From DQG towards DQG+T1+T2, one inequality at a time: SiNO⁻ with N–O at 1.8 Å, (6e, 6o)

The model geometry is linear, with these bond lengths in Å: N–O 1.22; Si–N 1.61. From there N–O is set to 1.8 Å, the pieces moving rigidly. H is the Coulomb Hamiltonian of 6 electrons in the 6 natural orbitals of a ¹A₁ CASSCF/cc-pVDZ solution, with 12 inner orbitals (8 a₁, 2 b₁, 2 b₂) kept full. This finite model is defined by its integrals in double precision, and its lower bounds say nothing about the continuum.

Orbitals (C2v labels; main atomic weights):
1 (a₁): σ(N–O); N 2p 46%, O 2p 32%
2 (b₁), 3 (b₂): π(Si–N); N 2p 61%, Si 3p 38%
4 (b₁), 5 (b₂): π*(Si–N); Si 3p 58%, N 2p 37%
6 (a₁): σ*(N–O); O 2p 64%, N 2p 23%

The determinant Φ with occupations |222000⟩ lies at −418.0406 hartree. E is H's lowest singlet eigenvalue, in millihartree (mEh) from there, and −E will be called the correlation energy. Starting from the DQG lower bound, how much does each short violated inequality of type T1 or T2 buy?

Energy bounds are rounded outwards (lower ones down, upper ones up). The gaps and percentages that follow come from the printed numbers.

⟨H⟩ is linear in the one- and two-electron density matrices (the moments), so its minimum under conditions that every state obeys is a lower bound, here certified in interval arithmetic. The minimizing moments are called the optimum. With annihilators a, occupations n = a†a and their total N, ⟨B†B⟩ ≥ 0 for any linear combination B of monomials aa (D), a†a† (Q) or a†a (G). For aaa (T1) or a†aa (T2), the three-electron terms cancel in ⟨B†B + BB†⟩ ≥ 0. The moments are spin-invariant, and obey the sum rules ⟨X(N − 6)⟩ = ⟨XS_z⟩ = 0 for X = 1 or a†a.

Full CI (55 ¹A₁ functions) gives a state Ψ with the leading weights |222000⟩ 0.872, |022002⟩ 0.028, |211110⟩ 0.026, |202200⟩ 0.024, |220020⟩ 0.024, |112101⟩ 0.0080 and occupations 1.917, 1.904, 1.904, 0.096, 0.096, 0.082. Ψ proves E ≤ −144.016 and is numerically exact, so a lower bound's gap to that is its own slack. DQG gives E ≥ −154.69, a gap of 7.4% of the correlation energy, and DQG+T1+T2 gives E ≥ −145.535 (1.1%, in 0.2 s). Each step below finds a few monomials that expose a violation in the last optimum, imposes the condition on all their combinations (a small block of its matrix), and minimizes again. Progress is given as a share of the way from DQG to DQG+T1+T2. Moments are uncertified, and those of the DQG optimum include the occupations 1.907, 1.890, 1.890, 0.110, 0.110, 0.092.

Step 1. The optimum violates T2 on orbitals 1 [σ(N–O)], 2 [π(Si–N)], 4 [π*(Si–N)] and 6 [σ*(N–O)]. Take B₁ = a†₄↓a₆↓a₆↑ and B₂ = a†₂↓a₆↑a₁↓ (braces are anticommutators).
rounded mean of | Ψ | DQG
{B₁†, B₁} = (1−n₄↓)n₆↑n₆↓ + n₄↓(1−n₆↑)(1−n₆↓) = n₄↓ − n₄↓n₆↑ − n₄↓n₆↓ + n₆↑n₆↓ | 0.0707 | 0.0798
{B₂†, B₂} = n₁↓(1−n₂↓)n₆↑ + (1−n₁↓)n₂↓(1−n₆↑) | 0.0093 | 0.0031
{B₁†, B₂} = −[n₆↑ + (1−n₆↑)]a†₂↓a†₆↓a₄↓a₁↓ = −a†₂↓a†₆↓a₄↓a₁↓ | 0.0233 | 0.0274
In the last column the cross term's size exceeds the Cauchy–Schwarz limit √(0.0798×0.0031) = 0.0157. For B = B₁ − 2B₂, ⟨B†B + BB†⟩ = 0.0798 + 4×0.0031 − 4×0.0274 = −0.0174, against 0.0147 in Ψ. Then E ≥ −154.37, up by 0.32, and 3.5% of the way.

Step 2. The optimum violates T2 on orbitals 1 [σ(N–O)], 3 [π(Si–N)], 5 [π*(Si–N)] and 6 [σ*(N–O)]. Take B₁ = a†₅↓a₆↓a₆↑ and B₂ = a†₃↓a₆↑a₁↓.
rounded mean of | Ψ | after step 1
{B₁†, B₁} = (1−n₅↓)n₆↑n₆↓ + n₅↓(1−n₆↑)(1−n₆↓) = n₅↓ − n₅↓n₆↑ − n₅↓n₆↓ + n₆↑n₆↓ | 0.071 | 0.076
{B₂†, B₂} = n₁↓(1−n₃↓)n₆↑ + (1−n₁↓)n₃↓(1−n₆↑) | 0.009 | 0.002
{B₁†, B₂} = −[n₆↑ + (1−n₆↑)]a†₃↓a†₆↓a₅↓a₁↓ = −a†₃↓a†₆↓a₅↓a₁↓ | −0.023 | −0.027
In the last column the cross term's size exceeds the Cauchy–Schwarz limit √(0.076×0.002) = 0.012. For B = B₁ + 2B₂, ⟨B†B + BB†⟩ = 0.076 + 4×0.002 − 4×0.027 = −0.024, against 0.015 in Ψ. Then E ≥ −153.76, up by 0.61, and 10% of the way.

Step 3. The optimum violates T2 on orbitals 2, 3 [π(Si–N)] and 5 [π*(Si–N)]. Take B₁ = a†₂↓a₅↓a₃↑ and B₂ = a†₂↑a₅↑a₃↑.
rounded mean of | Ψ | after step 2
{B₁†, B₁} = (1−n₂↓)n₃↑n₅↓ + n₂↓(1−n₃↑)(1−n₅↓) = n₂↓ − n₂↓n₃↑ − n₂↓n₅↓ + n₃↑n₅↓ | 0.010 | 0.002
{B₂†, B₂} = (1−n₂↑)n₃↑n₅↑ + n₂↑(1−n₃↑)(1−n₅↑) | 0.006 | 0.001
{B₁†, B₂} = −[n₃↑ + (1−n₃↑)]a†₂↑a†₅↓a₅↑a₂↓ = −a†₂↑a†₅↓a₅↑a₂↓ | −0.005 | −0.008
In the last column the cross term's size exceeds the Cauchy–Schwarz limit √(0.002×0.001) = 0.001. For B = B₁ + B₂, ⟨B†B + BB†⟩ = 0.002 + 0.001 − 2×0.008 = −0.013, against 0.006 in Ψ. Then E ≥ −153.64, up by 0.12, and 11% of the way.

Step 4. The optimum violates T1 on orbitals 2, 3 [π(Si–N)] and 4, 5 [π*(Si–N)]. Take B₁ = a₅↑a₄↑a₂↓ and B₂ = a₅↓a₅↑a₃↑.
rounded mean of | Ψ | after step 3
{B₁†, B₁} = n₂↓n₄↑n₅↑ + (1−n₂↓)(1−n₄↑)(1−n₅↑) = 1 − n₂↓ − n₄↑ − n₅↑ + n₂↓n₄↑ + n₂↓n₅↑ + n₄↑n₅↑ | 0.0088 | 0.0057
{B₂†, B₂} = n₃↑n₅↑n₅↓ + (1−n₃↑)(1−n₅↑)(1−n₅↓) | 0.0012 | −0.0006
{B₁†, B₂} = −[n₅↑ + (1−n₅↑)]a†₂↓a†₄↑a₅↓a₃↑ = −a†₂↓a†₄↑a₅↓a₃↑ | 0.0022 | 0.0066
The last column's −0.0006 for B₂ is already impossible, and the cross term makes it worse. For B = B₁ − B₂, ⟨B†B + BB†⟩ = 0.0057 − 0.0006 − 2×0.0066 = −0.0081, against 0.0056 in Ψ. Then E ≥ −153.48, up by 0.16, and 13% of the way.

Step 5. The optimum violates T1 on orbitals 1 [σ(N–O)], 2 [π(Si–N)] and 6 [σ*(N–O)]. Take B₁ = a₆↑a₂↓a₁↑ and B₂ = a₆↓a₂↑a₁↑.
rounded mean of | Ψ | after step 4
{B₁†, B₁} = n₁↑n₂↓n₆↑ + (1−n₁↑)(1−n₂↓)(1−n₆↑) = 1 − n₁↑ − n₂↓ − n₆↑ + n₁↑n₂↓ + n₁↑n₆↑ + n₂↓n₆↑ | 0.004 | −0.001
{B₂†, B₂} = n₁↑n₂↑n₆↓ + (1−n₁↑)(1−n₂↑)(1−n₆↓) | 0.004 | −0.001
{B₁†, B₂} = [n₁↑ + (1−n₁↑)]a†₂↓a†₆↑a₆↓a₂↑ = a†₂↓a†₆↑a₆↓a₂↑ | 0.001 | 0.004
The last column's −0.001 for B₁ is already impossible, and the cross term makes it worse. For B = B₁ − B₂, ⟨B†B + BB†⟩ = −0.001 − 0.001 − 2×0.004 = −0.010, against 0.006 in Ψ. Then E ≥ −153.28, up by 0.20, and 15% of the way.

Step 6. The optimum violates T1 on orbitals 1 [σ(N–O)], 3 [π(Si–N)], 5 [π*(Si–N)] and 6 [σ*(N–O)]. Take B₁ = a₆↑a₃↓a₃↑ and B₂ = a₅↑a₃↑a₁↓.
rounded mean of | Ψ | after step 5
{B₁†, B₁} = n₃↑n₃↓n₆↑ + (1−n₃↑)(1−n₃↓)(1−n₆↑) = 1 − n₃↑ − n₃↓ − n₆↑ + n₃↑n₃↓ + n₃↑n₆↑ + n₃↓n₆↑ | 0.061 | 0.058
{B₂†, B₂} = n₁↓n₃↑n₅↑ + (1−n₁↓)(1−n₃↑)(1−n₅↑) | 0.005 | −0.001
{B₁†, B₂} = −[n₃↑ + (1−n₃↑)]a†₃↓a†₆↑a₅↑a₁↓ = −a†₃↓a†₆↑a₅↑a₁↓ | −0.014 | −0.019
The last column's −0.001 for B₂ is already impossible, and the cross term makes it worse. For B = B₁ + 2B₂, ⟨B†B + BB†⟩ = 0.058 − 4×0.001 − 4×0.019 = −0.022, against 0.025 in Ψ. Then E ≥ −153.17, up by 0.11, and 17% of the way.

Step 7. The optimum violates T1 on orbitals 1 [σ(N–O)], 3 [π(Si–N)], 5 [π*(Si–N)] and 6 [σ*(N–O)]. Take B₁ = a₅↑a₃↓a₃↑ and B₂ = a₆↓a₃↑a₁↑.
rounded mean of | Ψ | after step 6
{B₁†, B₁} = n₃↑n₃↓n₅↑ + (1−n₃↑)(1−n₃↓)(1−n₅↑) = 1 − n₃↑ − n₃↓ − n₅↑ + n₃↑n₃↓ + n₃↑n₅↑ + n₃↓n₅↑ | 0.0012 | 0.0019
{B₂†, B₂} = n₁↑n₃↑n₆↓ + (1−n₁↑)(1−n₃↑)(1−n₆↓) | 0.0035 | 0.0003
{B₁†, B₂} = −[n₃↑ + (1−n₃↑)]a†₃↓a†₅↑a₆↓a₁↑ = −a†₃↓a†₅↑a₆↓a₁↑ | 0.0003 | 0.0048
In the last column the cross term's size exceeds the Cauchy–Schwarz limit √(0.0019×0.0003) = 0.0008. For B = B₁ − B₂, ⟨B†B + BB†⟩ = 0.0019 + 0.0003 − 2×0.0048 = −0.0074, against 0.0041 in Ψ. Then E ≥ −153.07, up by 0.10, and 18% of the way.

Step 8. The optimum violates T1 on orbitals 1 [σ(N–O)], 2 [π(Si–N)], 4 [π*(Si–N)] and 6 [σ*(N–O)]. Take B₁ = a₄↑a₁↓a₁↑ and B₂ = a₆↑a₂↑a₁↓.
rounded mean of | Ψ | after step 7
{B₁†, B₁} = n₁↑n₁↓n₄↑ + (1−n₁↑)(1−n₁↓)(1−n₄↑) = 1 − n₁↑ − n₁↓ − n₄↑ + n₁↑n₁↓ + n₁↑n₄↑ + n₁↓n₄↑ | 0.0706 | 0.0763
{B₂†, B₂} = n₁↓n₂↑n₆↑ + (1−n₁↓)(1−n₂↑)(1−n₆↑) | 0.0086 | 0.0067
{B₁†, B₂} = −[n₁↓ + (1−n₁↓)]a†₁↑a†₄↑a₆↑a₂↑ = −a†₁↑a†₄↑a₆↑a₂↑ | 0.0233 | 0.0272
In the last column the cross term's size exceeds the Cauchy–Schwarz limit √(0.0763×0.0067) = 0.0226. For B = B₁ − 3B₂, ⟨B†B + BB†⟩ = 0.0763 + 9×0.0067 − 6×0.0272 = −0.0266, against 0.0082 in Ψ. Then E ≥ −152.99, up by 0.08, and 19% of the way.

Some later steps, taken in the same way:
step | type | the block's lowest eigenvalue | E ≥ | of the way | gap over −E
10 | T2 | −0.0053 | −152.59 | 23% | 6.0%
15 | T1 | −0.0023 | −151.48 | 35% | 5.2%
20 | T1 | −0.0013 | −151.00 | 40% | 4.8%
30 | T2 | −0.0016 | −150.13 | 50% | 4.2%
40 | T1 | −0.0016 | −149.65 | 55% | 3.9%

At step 10, withdrawing the block of step 1, 2, 3, 4, 5, 6, 7 or 8 would cost 0.55, 0.29, under 0.01, 0.01, under 0.01, 0.43, 0.20 or 0.33 mEh. After step 40, the whole matrices still have an eigenvalue of −0.0036 in T1 and −0.0057 in T2.